Local-energy lower bounds in the ¹Pᵉ sector of charges −1, −1, +5/4 with masses 1, 1, 0.5

Particles 1, 2 and 3 have charges −1, −1, +5/4 and masses 1, 1, 0.5, and move in continuous space. The first two are identical, with spin ½. With ħ = 1,
H = p₁²/2 + p₂²/2 + p₃² − 1.25/r₁ − 1.25/r₂ + 1/r₁₂,
where r₁ and r₂ are measured from particle 3 and p₃ = −p₁ − p₂.
The ¹Pᵉ sector has L = 1, even parity and symmetry in the positions of 1 and 2. It has no s orbitals, so its continuum starts at E∞ = −0.06510416…, the 2p energy of the pair (1, 3), whose reduced mass is 1/3. Bound the bottom E₁ of its spectrum from below without knowing any higher level, with gaps relative to the binding energy B = E∞ − E₁.

Bounds and the final range are rounded outwards (lower ends down, upper ends up). Gaps come from the printed numbers.

Barta's inequality. Every function of the sector with L_z = 1 is A times a function of r₁, r₂, r₁₂, with wⱼ = xⱼ + iyⱼ and A = w₁z₂ − z₁w₂. Exchange symmetry forces a node on r₁ = r₂. Take φ = N exp(−S) with N = A(r₂² − r₁²), which needn't be normalizable. Writing ψ = φf gives ⟨H⟩ = ∫ |φ|² Σᵢ|∇ᵢf|²/(2mᵢ) + ⟨Hφ/φ⟩, so E₁ is at least the infimum of the local energy Hφ/φ = V + Σᵢ(ΔᵢS − |∇ᵢS|² + 2∇ᵢS·∇ᵢN/N)/(2mᵢ), as the kinetic energy annihilates N. The poles of the potential V cancel if S's slope in each distance is exactly that pair's reduced mass times its attraction, divided by 1 plus the order of N's zero where that pair meets, here (1/3) × 1.25/2 and −0.5 × 1/3. That gives S₀ = (5/24)r₁ + (5/24)r₂ − (1/6)r₁₂ and, with θᵢ the angle at particle i,
Hφ/φ = −91/576 + (5/144) cos θ₁ + (5/144) cos θ₂ − (25/288) cos θ₃ + (1.25 + (5/6) cos θ₃)/(r₁ + r₂),
whose last term is positive and vanishes far out. The rest is least on a straight line, since a stationary triangle would need all three cosines' coefficients to share a strict sign. With particle 1, 2 or 3 in the middle it is −47/192, −47/192 or −1/576, so E₁ ≥ −47/192. Dropping the repulsion and p₃² gives −0.2822, which is worse. From above, 142 Hylleraas terms give E₁ ≤ −0.0680790, which sets the scale B ≈ 0.002975.

Cubic corrections. Take S = S₀ + P/(ℓ² + r₁² + r₂²) with ℓ = 30, where the cubic P leaves those slopes unchanged wherever two particles meet. Hφ/φ is concave in P, so the best P solves a convex problem. Its terms were dropped one at a time, always the one least missed on a sample of triangles. The table admits them in the reverse order, and gives the best bound so far:
term added | E₁ ≥ | gap/B
(r₁³ + r₂³) | −0.176 | 36
(r₁ + r₂)(r₁r₂ − r₁₂²) | −0.1392 | 24
[r₁r₂(r₁ + r₂ − r₁₂) + r₁₂(r₁² + r₂²)/2] | −0.1265 | 20
r₁₂³ | −0.1052 | 12
r₁₂² | −0.0941 | 8.7
(r₁² + r₂²) | −0.0938 | 8.6
With all the terms, ℓ = 10 gives −0.1065, ℓ = 80 gives −0.1132 and ℓ = 200 gives −0.1359.

Certificates. Clearing denominators turns Hφ/φ − E into a polynomial of degree 12, and its Bernstein coefficients are checked to be nonnegative on boxes of size and shape that cover all triangles, however large. With P's coefficients rounded, which can cost a little,
P = −0.21(r₁³ + r₂³) proves E₁ ≥ −0.177;
P = −0.088(r₁³ + r₂³) − 0.1(r₁ + r₂)(r₁r₂ − r₁₂²) + 0.055[r₁r₂(r₁ + r₂ − r₁₂) + r₁₂(r₁² + r₂²)/2] proves E₁ ≥ −0.1285;
P = 1.7r₁₂² − 0.191(r₁³ + r₂³) − 0.113r₁₂³ − 0.192(r₁ + r₂)(r₁r₂ − r₁₂²) + 0.197[r₁r₂(r₁ + r₂ − r₁₂) + r₁₂(r₁² + r₂²)/2] proves E₁ ≥ −0.0947. On a few triangles, the local energy of S₀ compares as follows with that for the last P, whose three parts use the unrounded slopes:
r₁, r₂, r₁₂ | Hφ/φ for S₀ | S's three slopes | V | terms linear in S | quadratic term | Hφ/φ
10, 20, 10 | −0.175 | 0.180, 0.0937, −0.0773 | −0.0875 | 0.1181 | −0.1079 | −0.0773
10, 20, 20 | −0.092 | 0.191, 0.117, −0.0433 | −0.1375 | 0.1372 | −0.0820 | −0.0823
10, 20, 30 | 0.012 | 0.228, 0.166, −0.0578 | −0.154167 | 0.144841 | −0.024267 | −0.033593
10, 50, 40 | −0.210 | 0.201, 0.00859, 0.0256 | −0.125 | 0.133 | −0.060 | −0.052
20, 30, 40 | −0.061 | 0.174, 0.0947, 0.00217 | −0.07917 | 0.03755 | −0.05099 | −0.09261
20, 100, 100 | −0.118 | 0.223, 0.00301, 0.0270 | −0.065 | 0.064 | −0.076 | −0.077

What holds the cubic bound down at ℓ = 30. The dual optimum (uncertified) is a distribution over the triangles where Hφ/φ is least, here with r₁ ≤ r₂. Each row merges nearby triangles and shows the heaviest:
weight | r₁, r₂, r₁₂
45% | 25.0, 59.9, 76.5
18% | ≈ 0, 27.4, 27.4 (flat)
14% | infinitely large, as ≈ 0 : 1.00 : 1.00 (flat)
12% | infinitely large, as 1.00 : 1.00 : ≈ 0 (flat)
11% | 11.5, 11.5, ≈ 0 (flat)
< 1% | all others

Higher degrees. Take S = S₀ + P/(ℓ² + r₁² + r₂²)ⁿ, with P of degree 2n + 1 and ℓ from a coarse scan:
n | coefficients | ℓ | E₁ ≥ | gap/B | seconds
1 | 6 | 30 | −0.0938 | 8.6 | 0.6
2 | 23 | 30 | −0.06959 | 0.51 | 4
3 | 55 | 30 | −0.068248 | 0.057 | 20
4 | 106 | 30 | −0.0680998 | 0.0070 | 100
So −0.0680998 ≤ E₁ ≤ −0.0680790. The binding energy lies between 0.0029748 and 0.0029957.